A moment hierarchy for spins 1 on a polyhedron of 20 triangles and 6 quadrilaterals

All 18 sites have spin s = 1. H = Σ J Sᵢ·Sⱼ over 42 bonds:
J = 1 on the path 1–2–…–18, 1–3, 1–5, 1–6, 2–4, 2–6, 3–5, 4–6, 4–9, 4–11, 5–7, 5–9, 6–11, 7–12, 8–13, 8–16, 10–16, 10–18, 12–18, 13–15, 13–16, 13–18, 14–17, 14–18, 15–17, 16–18
It has 3.9×10⁸ states and 12 site symmetries. Enclose its ground-state energy E₀.

Bounds are rounded outwards (lower ones down, upper ones up). Gaps and percentages come from the printed bounds.

Luttinger–Tisza. As a matrix, J + diag(μ) ⪰ 0 for μ = 1.9 on {1,2,3,14,15,17}, 2.6 on {4,5,6,13,16,18} and 3.13 on {7…12}. Then H + ½Σ μSᵢ² is a sum of squares, and E₀ ≥ −½Σ μ s(s+1) = −½(6×1.9×2 + 6×2.6×2 + 6×3.13×2) ≥ −45.780. With s² instead, unentangled states have ⟨H⟩ ≥ −22.890.

Or split H into solvable pieces and their symmetry images, and add up the minima. S(A) sums the spins on the sites A:
  0.5 S(1,2,6)² ≥ 0; likewise S(1,3,5)², S(2,3,4)², S(13,14,15)², S(14,17,18)² and S(15,16,17)²
  0.5 S(4,5,9)² ≥ 0; likewise S(4,6,11)², S(5,6,7)², S(8,13,16)², S(10,16,18)² and S(12,13,18)²
  0.5 S₇·S(8,12) ≥ −0.5×1×(2 + 1) = −1.5; likewise S₈·S(7,9), S₉·S(8,10), S₁₀·S(9,11), S₁₁·S(10,12) and S₁₂·S(7,11)
Pairs in several pieces get their full J: 2×0.5 = 1 on 7–8 (and pairs equivalent by symmetry). Subtract the squares' s(s+1) terms, 18×2 = 36. So E₀ ≥ −6×1.5 − 36 = −45. Luttinger–Tisza's optimum would make 0.5 S₇·S(8,12) ≈ −1.84, below its minimum.

Singlets on 1–6, 2–3, 4–11, 5–9, 7–12, 8–16, 10–18, 13–15, 14–17 give E₀ ≤ −9×2 = −18.

Matrix-product states of spin 0 keeping 10, 30, 100 and 300 multiplets (8 s) certify E₀ ≤ −30.092, −30.259, −30.297 and −30.298. From below, minimize ⟨H⟩ over moments that obey ⟨O†O⟩ ≥ 0 for O in a growing span of operators, and two commutator conditions that any ground state meets. Quadratics are Sᵢ·Sⱼ, Sᵢ×Sⱼ and the symmetric traceless tensors SᵢᵃSⱼᵇ (also with i = j). Gaps are relative to the best trial energy, −30.298:
  the identity and the 18 spins, which is Luttinger–Tisza with the best μ (21 moments, <0.1 s): E₀ ≥ −45.639, gap 51%
  + quadratics on the 42 bonds (306 moments, 0.2 s): E₀ ≥ −32.708, gap 8.0%
  + quadratics on 96 pairs within distance 2 (883 moments, 1 s): E₀ ≥ −32.191, gap 6.2%
  + quadratics on all 153 pairs (1116 moments, 3 s): E₀ ≥ −32.086, gap 5.9%
  + ⟨[H, Sᵢ·Sⱼ×Sₖ]⟩ = 0 (1116 moments, 3 s): E₀ ≥ −32.050, gap 5.8%
  + ⟨[O†, [H, O]]⟩ ≥ 0 (1116 moments, 8 s): E₀ ≥ −31.770, gap 4.9%
So −1.7650 ≤ E₀/18 ≤ −1.6832. Entanglement gains at least −22.89 + 30.298 = 7.408, and the enclosure's width, 1.472, is 20% of that.

The quadratics gain 13.553 in reaching −32.086. That bound falls to −33.484 (10% of the gain lost) without Sᵢ·Sⱼ, falls to −39.184 (52% of the gain lost) without Sᵢ×Sⱼ and falls to −32.127 (under 1% of the gain lost) without the tensors.

Uncertified mean ⟨Sᵢ·Sⱼ⟩ in the last relaxation (trial state in brackets), for 78 of the 153 pairs:
  distance 1: −0.651 (−0.649) on 6 pairs like 1–2, −0.801 (−0.740) on 12 pairs like 1–5, −0.175 (−0.194) on 6 pairs like 4–5, −0.842 (−0.778) on 12 pairs like 4–9, −1.183 (−1.171) on 6 pairs like 7–8
  distance 2: 0.733 (0.670) on 6 pairs like 1–4, 0.586 (0.472) on 6 pairs like 1–7
  distance 3: −0.326 (−0.282) on 12 pairs like 1–8
  distance 4: 0.403 (0.296) on 6 pairs like 1–13
  distance 5: −0.205 (−0.148) on 6 pairs like 1–14
The pieces' gap of 49% arises as the trial state's unrounded correlations give 0.5 S(1,2,6)² ≈ 0.87 against 0, 0.5 S(4,5,9)² ≈ 1.3 against 0 and 0.5 S₇·S(8,12) ≈ −1.17 against −1.5.

With ⟨H⟩ at most the trial energy, quadratics and commutators certify that in any ground state ⟨Sᵢ·Sⱼ⟩, averaged over the 6 pairs like 4–5, is in [−0.697, 0.497], which leaves its sign open. Likewise S(S+1) ≤ 8.1, so the total spin is at most 2.